Is there a gap in a dipole-conserving chain of thin-torus type?

Each site of an infinite chain has the states |0⟩, |1⟩, |2⟩, and H = Σhᵢ, where hᵢ acts on 3 consecutive sites as P₁ + P₂, with orthogonal projectors on
P₁: |020⟩ − |101⟩
P₂: the span of |011⟩, |012⟩, |021⟩, |022⟩, |102⟩, |110⟩, |111⟩, |112⟩, |120⟩, |121⟩, |122⟩, |201⟩, |202⟩, |210⟩, |211⟩, |212⟩, |220⟩, |221⟩, |222⟩
Bound Δ, the infimum of the positive spectrum over all finite defects and domain walls between zero-energy states.

All bounds are rounded outwards (lower ones down, upper ones up). The percentage width comes from the printed bounds.

The moves conserve the count N(1) + 2N(2). Up to period 3, the repeating patterns on which no term acts are 0 and 001.

Upper bounds. H maps a finite defect in such patterns only to other shapes and positions of it, and any positive level among these is at least Δ. A search of thousands of defects for low levels gave these examples:
- …000 1002 000…, …000 10101 000… and …000 2001 000… form a closed class, which stays in place. On it 2H = [[1,−1,0], [−1,2,−1], [0,−1,1]]. Here there is 1 zero mode, and the next level is 1/2.
- …000 20002 000…, …000 101002 000…, …000 200101 000…, …000 1010101 000… and …000 1002001 000… form a closed class, which stays in place. On it 2H = [[2,−1,−1,0,0], [−1,2,0,−1,0], [−1,0,2,−1,0], [0,−1,−1,3,−1], [0,0,0,−1,1]]. Here there is 1 zero mode, and the next level is at most 0.4150, a root of 4x³ − 16x² + 18x − 5.
- …000 2001002 000… belongs to a closed class of 8 shapes, which stays in place. Here there is 1 zero mode, and the next level is at most 0.3766, a root of 8x³ − 28x² + 28x − 7.

On 4 sites, h₁+h₂ splits the strings on which it acts into connected classes:
0011 (and 9 more with this spectrum): 1
0020 0101 (and 1 more with this spectrum): [[1,−1], [−1,1]]/2, eigenvalues 0, 1
0110 (and 47 more with this spectrum): 2
0201 1011 (and 3 more with this spectrum): [[3,−1], [−1,3]]/2, eigenvalues 1, 2

On 5 sites, h₁+h₂+h₃ has these classes:
00011 (and 25 more with this spectrum): 1
00020 00101 (and 2 more with this spectrum): [[1,−1], [−1,1]]/2, eigenvalues 0, 1
00110 (and 28 more with this spectrum): 2
00201 01011 (and 3 more with this spectrum): [[3,−1], [−1,3]]/2, eigenvalues 1, 2
01020 01101 (and 1 more with this spectrum): [[3,−1], [−1,5]]/2, characteristic polynomial 2x² − 8x + 7, eigenvalues (4 − √2)/2, (4 + √2)/2
01102 (and 119 more with this spectrum): 3
02001 10020 10101: [[1,0,−1], [0,1,−1], [−1,−1,2]]/2, eigenvalues 0, 1/2, 3/2
02002 10102 (and 1 more with this spectrum): [[1,−1], [−1,3]]/2, characteristic polynomial 2x² − 4x + 1, eigenvalues (2 − √2)/2, (2 + √2)/2
02011 10111 (and 11 more with this spectrum): [[5,−1], [−1,5]]/2, eigenvalues 2, 3
02020 02101 10120: [[4,−1,−1], [−1,5,0], [−1,0,5]]/2, eigenvalues 3/2, 5/2, 3

A short certificate, checked exactly, is M = 0.3{h₁,h₂} + 0.2{h₂,h₃} + 0.2{h₃,h₄} + 0.3{h₄,h₅} + 0.5{h₁,h₃} + 0.5{h₃,h₅} + 0.5{h₁,h₄} + 0.5{h₂,h₅} + {h₁,h₅} + ΣᵢΣ_P aᵢ(P) Pᵢ ≥ 0, where h = ΣP:
projector | a₁, a₂, a₃, a₄, a₅ | 1 − Σa
P₁ | 0.15, 0.01, 0.45, 0.01, 0.17 | 0.21
P₂ | 0.3, −0.04, 0.3, −0.05, 0.28 | 0.21
The anticommutators have total weight 1 at each distance up to 4, as in H², and farther terms commute and have products ≥ 0. So the translates of M add up to at most H² − 0.21H, and Δ ≥ 0.21.

Lower bounds. Let εₘ be the least nonzero level of m consecutive terms with open ends. Terms more than 2 apart commute, so their products are ≥ 0, and ‖h‖ ≤ 1. Squaring the block and adding its translates, as Knabe did, then gives Δ ≥ (mεₘ − 2²)/(m − 2), which no length below makes positive. More flexibly, a semidefinite program makes Σᵢⱼhᵢhⱼ/(m − |i − j|) − γΣhᵢ/m + Y⊗1 − 1⊗Y ≥ 0 on the block, where Y acts on the excited states of m − 1 terms, within each class of strings that they connect. Over all translates Y cancels and only distant products are missing, so H² ≥ γH and Δ ≥ γ.
m | largest matrix | εₘ ≥ | in the class of | unknowns in Y | γ | seconds
3 | 3 | 0.2928 | 02002 | 72 | none | 0.08
4 | 4 | 0.2928 | 002002 | 247 | none | 0.2
5 | 5 | 0.2928 | 0002002 | 807 | 0.261 | 6

What mattered at m = 5. Each version of that inequality is limited by a worst block state (uncertified), whose products at distance 0, 1, … add up to about the best γ, in units of its energy. With Y = 0 it has 25, ≈0, 50, ≈0, 25% of its energy on successive terms (averaged over degenerate states), whereas Y forces equal shares.
version | % of its energy in the leading parts of h | products by distance | γ
Y = 0 | P₁: 50, P₂: 50 | 1.000, ≈0, −1.179, ≈0, ≈0 | none
no products beyond distance 2 | P₁: 100 | 1.000, ≈0, −1.000 | none
full | P₁: 100 | 1.000, ≈0, −0.771, ≈0, 0.032 | 0.261

So 0.261 ≤ Δ ≤ 0.3766, a width of 31% of the upper bound.